Is the CCSD density matrix that of any state? Thiazyl fluoride (FSN) with N–S at 1.7 Å, (12e, 9o)

The model geometry is Cs, with these bond lengths in Å: N–S 1.45; S–F 1.67. Angle: F–S–N 116°. From there N–S is set to 1.7 Å, the pieces moving rigidly. H is the Coulomb Hamiltonian of 12 electrons in the 9 natural orbitals of a ¹A′ CASSCF/def2-SVP solution, with 10 inner orbitals (9 a′, 1 a″) kept full. This finite model is defined by its integrals in double precision, and its lower bounds say nothing about the continuum.

Orbitals (Cs labels; main atomic weights):
1 (a″): F 2pπ
2 (a′): σ(N–S, S–F); N 2s 61%, F 2p 24%
3 (a′): mixed; F 2p 38%, S 3p 31%, N 2s 22%
4 (a′): σ(N–S); N 2p 57%, S 3p 40%
5 (a′): in-plane π(N–S); N 2p 73%, S 3p 9%
6 (a″): π(N–S); S 3p 59%, N 2p 36%
7 (a″): π*(N–S); N 2p 64%, S 3p 34%
8 (a′): mixed; S 3p 47%, N 2p 25%
9 (a′): σ*(N–S); S 3p 44%, N 2p 37%

The determinant Φ with occupations |222222000⟩ lies at −550.9690 hartree. E is H's lowest singlet eigenvalue, in millihartree (mEh) from there, and −E will be called the correlation energy. Which positivity conditions do the CCSD moments break, and does that take the CCSD energy below E?

Energy bounds are rounded outwards (lower ones down, upper ones up), and the Hartree–Fock, MP2, CCSD and CCSD(T) energies towards E. The bounds' gaps, and the percentages that follow, come from the printed numbers.

⟨H⟩ is linear in the one- and two-electron density matrices (the moments), so its minimum under conditions that every state obeys is a lower bound, here certified in interval arithmetic. The minimizing moments are called the optimum. With annihilators a, occupations n = a†a and their total N, ⟨B†B⟩ ≥ 0 for any linear combination B of monomials aa (D), a†a† (Q) or a†a (G). For aaa (T1) or a†aa (T2), the three-electron terms cancel in ⟨B†B + BB†⟩ ≥ 0. The moments are spin-invariant, and obey the sum rules ⟨X(N − 12)⟩ = ⟨XS_z⟩ = 0 for X = 1 or a†a.

Full CI (1,292 ¹A′ functions) gives a state Ψ with the leading weights |222222000⟩ 0.869, |222220200⟩ 0.030, |222211110⟩ 0.026, |222121101⟩ 0.015, |222202020⟩ 0.013, |222112011⟩ 0.011. Ψ proves E ≤ −168.103 and is numerically exact, so a lower bound's gap to that is its own slack. MP2, CCSD (iterated from the CISD amplitudes) and CCSD(T) are floating-point values for the same H, on the restricted Hartree–Fock solution that Φ relaxes to. Its HOMO–LUMO gap is 0.53 hartree. In mEh from Φ, it lies at −22.205, MP2 at −130.523, CCSD at −160.969 and CCSD(T) at −167.146.

The CCSD moments are symmetrized matrix elements between its left (Λ) and right states. They obey the sum rules and give its energy, but since the two states differ, squares need not be positive. Like the optima, they are uncertified. In this selection, n with no arrow counts both spins, and S is an orbital's spin.
rounded mean of | Ψ | CCSD | DQG+T1+T2 | DQG
n₁ | 1.996 | 1.998 | 1.996 | 1.995
n₂ | 1.989 | 1.990 | 1.989 | 1.985
n₃ | 1.987 | 1.988 | 1.986 | 1.981
n₄ | 1.948 | 1.952 | 1.946 | 1.938
n₅ | 1.916 | 1.930 | 1.912 | 1.896
n₆ | 1.880 | 1.910 | 1.878 | 1.859
n₇ | 0.136 | 0.105 | 0.139 | 0.177
n₈ | 0.094 | 0.077 | 0.097 | 0.107
n₉ | 0.054 | 0.049 | 0.056 | 0.063
a†₇↑a†₇↓a₆↓a₆↑ | −0.174 | −0.144 | −0.174 | −0.199
a†₈↑a†₈↓a₅↓a₅↑ | −0.122 | −0.106 | −0.124 | −0.138
a†₉↑a†₉↓a₄↓a₄↑ | −0.091 | −0.089 | −0.093 | −0.106
S₆·S₇ | −0.025 | −0.027 | −0.025 | −0.018
S₅·S₈ | −0.023 | −0.024 | −0.024 | −0.023

An eigenvalue is the least value of a condition's mean square over B with coefficients of norm 1. For the CCSD moments:
condition | eigenvalue | its operator B
D | −0.00086 | 0.79 a₇↓a₇↑ − 0.48 a₈↓a₈↑ − 0.35 a₉↓a₉↑ + 0.10 a₆↓a₆↑ + …
Q | −0.0015 | 0.98 a†₆↑a†₆↓ + 0.15 a†₇↑a†₇↓ − 0.11 a†₅↑a†₅↓ + …
G | −0.0024 | 0.48 a†₆↑a₇↑ + 0.48 a†₆↓a₇↓ − 0.45 a†₅↑a₈↑ − 0.45 a†₅↓a₈↓ − 0.18 a†₄↑a₉↑ + …
T1 | −0.0011 | 0.54 a₇↓a₇↑a₂↑ + 0.50 a₇↓a₇↑a₃↑ − 0.36 a₇↓a₇↑a₅↑ − 0.27 a₇↓a₇↑a₄↑ + 0.23 a₈↑a₇↓a₆↑ + …
T2 | −0.0040 | 0.35 n₇↑a₆↑ − 0.34 a†₅↑a₈↑a₆↑ − 0.30 a†₅↓a₈↓a₆↑ + 0.21 a†₆↓a₇↓a₆↑ + 0.18 n₇↓a₆↑ + …

CCSD violates D, for example on orbitals 4 [σ(N–S)], 6 [π(N–S)], 7 [π*(N–S)] and 9 [σ*(N–S)]. Take B₁ = a₆↑a₄↑ and B₂ = a₉↑a₇↑.
rounded mean of | Ψ | CCSD
B₁†B₁ = n₄↑n₆↑ | 0.91952 | 0.93382
B₂†B₂ = n₇↑n₉↑ | 0.00569 | 0.00255
B₁†B₂ = a†₄↑a†₆↑a₉↑a₇↑ | 0.04999 | 0.05164
In the last column the cross term's size exceeds the Cauchy–Schwarz limit √(0.93382×0.00255) = 0.04880. For B = B₁ − 15B₂, ⟨B†B⟩ = 0.93382 + 225×0.00255 − 30×0.05164 = −0.04163, against 0.70007 in Ψ.

CCSD violates Q, for example on orbitals 6 [π(N–S)] and 7 [π*(N–S)]. Take B₁ = a†₇↑a†₇↓ and B₂ = a†₆↑a†₆↓.
rounded mean of | Ψ | CCSD
B₁†B₁ = (1−n₇↑)(1−n₇↓) = 1 − n₇↑ − n₇↓ + n₇↑n₇↓ | 0.9081 | 0.9235
B₂†B₂ = (1−n₆↑)(1−n₆↓) = 1 − n₆↑ − n₆↓ + n₆↑n₆↓ | 0.0373 | 0.0216
B₁†B₂ = a₇↓a₇↑a†₆↑a†₆↓ = a†₆↑a†₆↓a₇↓a₇↑ | −0.1744 | −0.1440
In the last column the cross term's size exceeds the Cauchy–Schwarz limit √(0.9235×0.0216) = 0.1412. For B = B₁ + 6B₂, ⟨B†B⟩ = 0.9235 + 36×0.0216 − 12×0.1440 = −0.0269, against 0.1581 in Ψ.

CCSD violates G, for example on orbitals 5 [in-plane π(N–S)], 6 [π(N–S)], 7 [π*(N–S)] and 8 [mixed]. Take B₁ = a†₇↑a₆↓, B₂ = a†₆↑a₇↓ and B₃ = a†₅↑a₈↓.
rounded mean of | Ψ | CCSD
B₁†B₁ = n₆↓(1−n₇↑) = n₆↓ − n₆↓n₇↑ | 0.9119 | 0.9262
B₂†B₂ = (1−n₆↑)n₇↓ = n₇↓ − n₆↑n₇↓ | 0.0397 | 0.0234
B₃†B₃ = (1−n₅↑)n₈↓ = n₈↓ − n₅↑n₈↓ | 0.0214 | 0.0138
B₁†B₂ = a†₆↓a₇↑a†₆↑a₇↓ = −a†₆↑a†₆↓a₇↓a₇↑ | 0.1744 | 0.1440
B₁†B₃ = a†₆↓a₇↑a†₅↑a₈↓ = −a†₅↑a†₆↓a₈↓a₇↑ | 0.0452 | 0.0431
B₂†B₃ = a†₇↓a₆↑a†₅↑a₈↓ = −a†₅↑a†₇↓a₈↓a₆↑ | 0.0138 | 0.0116
For B = B₁ − 7B₂ + 3B₃, the last column gives ⟨B†B⟩ = 0.9262 + 49×0.0234 + 9×0.0138 − 14×0.1440 + 6×0.0431 − 42×0.0116 = −0.0476, against 0.2998 in Ψ.

CCSD violates T1, for example on orbitals 1 [F 2pπ], 4 [σ(N–S)], 6 [π(N–S)], 7 [π*(N–S)] and 9 [σ*(N–S)]. Take B₁ = a₆↑a₄↑a₁↑ and B₂ = a₉↑a₇↑a₁↑ (braces are anticommutators).
rounded mean of | Ψ | CCSD
{B₁†, B₁} = n₁↑n₄↑n₆↑ + (1−n₁↑)(1−n₄↑)(1−n₆↑) = 1 − n₁↑ − n₄↑ − n₆↑ + n₁↑n₄↑ + n₁↑n₆↑ + n₄↑n₆↑ | 0.9177 | 0.9329
{B₂†, B₂} = n₁↑n₇↑n₉↑ + (1−n₁↑)(1−n₇↑)(1−n₉↑) | 0.0057 | 0.0026
{B₁†, B₂} = [n₁↑ + (1−n₁↑)]a†₄↑a†₆↑a₉↑a₇↑ = a†₄↑a†₆↑a₉↑a₇↑ | 0.0500 | 0.0516
In the last column the cross term's size exceeds the Cauchy–Schwarz limit √(0.9329×0.0026) = 0.0492. For B = B₁ − 16B₂, ⟨B†B + BB†⟩ = 0.9329 + 256×0.0026 − 32×0.0516 = −0.0527, against 0.7769 in Ψ.

CCSD violates T2, for example on orbitals 1 [F 2pπ], 5 [in-plane π(N–S)], 6 [π(N–S)], 7 [π*(N–S)] and 8 [mixed]. Take B₁ = a†₇↓a₆↑a₁↑, B₂ = a†₆↓a₇↑a₁↑ and B₃ = a†₅↓a₈↑a₁↑.
rounded mean of | Ψ | CCSD
{B₁†, B₁} = n₁↑n₆↑(1−n₇↓) + (1−n₁↑)(1−n₆↑)n₇↓ = n₇↓ + n₁↑n₆↑ − n₁↑n₇↓ − n₆↑n₇↓ | 0.9103 | 0.9253
{B₂†, B₂} = n₁↑(1−n₆↓)n₇↑ + (1−n₁↑)n₆↓(1−n₇↑) | 0.0396 | 0.0235
{B₃†, B₃} = n₁↑(1−n₅↓)n₈↑ + (1−n₁↑)n₅↓(1−n₈↑) | 0.0220 | 0.0143
{B₁†, B₂} = −[n₁↑ + (1−n₁↑)]a†₆↑a†₆↓a₇↓a₇↑ = −a†₆↑a†₆↓a₇↓a₇↑ | 0.1744 | 0.1440
{B₁†, B₃} = −[n₁↑ + (1−n₁↑)]a†₅↓a†₆↑a₈↑a₇↓ = −a†₅↓a†₆↑a₈↑a₇↓ | 0.0452 | 0.0431
{B₂†, B₃} = −[n₁↑ + (1−n₁↑)]a†₅↓a†₇↑a₈↑a₆↓ = −a†₅↓a†₇↑a₈↑a₆↓ | 0.0138 | 0.0116
For B = B₁ − 7B₂ + 3B₃, the last column gives ⟨B†B + BB†⟩ = 0.9253 + 49×0.0235 + 9×0.0143 − 14×0.1440 + 6×0.0431 − 42×0.0116 = −0.0391, against 0.2987 in Ψ.

The lower bounds L are:
conditions | L | gap over −E | seconds
DQ | −1099.847 | 554% | 0.3
DQG | −183.485 | 9.2% | 0.5
DQG+T1 | −179.783 | 6.9% | 1.1
DQG+T1+T2 | −169.684 | 0.94% | 12
Each comes with an identity ⟨H⟩ − L = a sum of squares, which holds for any moments that obey the sum rules. Split by condition, the certificates found give, in mEh:
certificate | moments | D | Q | G | T1 | T2 | rounding | ⟨H⟩ − L
DQ | Ψ | 131.182 | 800.561 | – | – | – | 0.001 | 931.744
DQ | CCSD | 132.513 | 806.365 | – | – | – | 0.000 | 938.878
DQG | Ψ | 0.463 | 3.009 | 11.909 | – | – | 0.001 | 15.382
DQG | CCSD | 0.348 | 4.050 | 18.118 | – | – | 0.000 | 22.516
DQG+T1 | Ψ | 0.000 | 1.819 | 6.254 | 3.607 | – | 0.000 | 11.680
DQG+T1 | CCSD | 0.000 | 2.439 | 13.671 | 2.703 | – | 0.001 | 18.814
DQG+T1+T2 | Ψ | 0.000 | 0.034 | 0.392 | 0.000 | 1.155 | 0.000 | 1.581
DQG+T1+T2 | CCSD | 0.000 | 0.406 | 2.187 | 0.000 | 6.121 | 0.001 | 8.715

CCSD is at least 7.134 mEh above E (about 4.2% of −E), although no state has its moments. CCSD(T) is at least 0.957 mEh above E (about 0.57% of −E). MP2 is at least 37.580 mEh above E (about 22% of −E).